Glauber dynamics of the hard-core gas on the triangular lattice

Every site of the triangular lattice (each site has 6 neighbours) has a particle (●) or none (○). A configuration's weight has a factor 0 per bond with both ends occupied and 1/5 per particle. At rate 1 each site is redrawn given the rest. Bound the generator's least nonzero decay rate Δ, for all large periodic systems whose sides are multiples of 6 cells.

All bounds and ranges are rounded outwards (lower limits down, upper ones up). The percentage width comes from the printed bounds.

Dobrushin's bound. A one-site difference between two coupled copies heals at rate 1. It spreads to a neighbour no faster than its influence, the total variation by which it changes that neighbour's law. So Δ ≥ 1 − Σ influence. Throughout, outside neighbours are treated as independent, even if shared or adjacent, which only adds cases. A site's law, as one neighbour (the partner) changes, with one row for each value of its odds:
other neighbours | odds ●:○ without the partner | P(●) if the partner is ●, ○ | influence
●●●●● | 0:1 | 0, 0 | 0
○○○○○ | 1:5 | 0, 1/6 | 1/6
Here 1 − (6·1/6) is 0, so it fails.

Pairs. Minus the generator is a sum H of projectors hₓ = 1 − (conditional average over site x), which commute unless adjacent, so H² ≥ H + Σ{h,h′} over bonds. Also {h,h′} ≥ −c(h + h′), with c the two sites' maximal correlation given the rest. The largest distinct values:
their odds without each other | joint weights | c²
1:5, 1:5 | [[0,1], [1,5]] | 1²/(1·6·1·6) = 1/36
So the largest c equals the largest influence, and this gains nothing on Dobrushin.

Clusters. A semidefinite program shares the products in H² among the bonds and the connected sets of k sites, so that each set's Σb{h,h′} + Σah is ≥ 0 for every boundary. Then Δ ≥ 1 − Σa, summed over the sets that contain a site.
k | shapes | boundary cases | Δ ≥ (each a constant) | Δ ≥ (each a depends on the neighbours) | unknowns in the latter | seconds
2 | 1 | 2 | none | none | 1 | 0.01
3 | 2 | 10 | 0.499 | 0.499 | 7 | 0.02
4 | 4 | 37 | 0.529 | 0.529 | 23 | 0.09
5 | 8 | 162 | 0.549 | 0.549 | 77 | 0.3
Without the positive products of non-neighbours, k = 5 gives 0.505.

Upper bound. Δ ≤ ⟨H²⟩/⟨H⟩ for any test function. Take Σεₓuₓ, with u = 1, 0 on ●, ○ and ε having phases in multiples of π/3 whose differences have mean cosine −1/2 (averaging over the pattern's symmetric images gives every such bond that mean). With dₓ = hₓuₓ, the ratio is 1 + 2Σ_bonds Re(ε*ε′)⟨dd′⟩/Σ_sites |ε|²⟨d²⟩. Each average lies between its extremes over all boundary conditions of a surrounding patch:
patch | ⟨d²⟩ | ⟨dd′⟩ | Δ ≤
10 sites (0.02 s) | 0.06 to 0.139 | 0.0066 to 0.0199 | 0.858
14 sites (0.04 s) | 0.06 to 0.127 | 0.0066 to 0.0181 | 0.845
20 sites (0.5 s) | 0.06 to 0.0789 | 0.0066 to 0.0135 | 0.750
Per cell, the last is 1 + (−3·0.0066)/(0.0789). So 0.549 ≤ Δ ≤ 0.750, a width of 27% of the upper bound.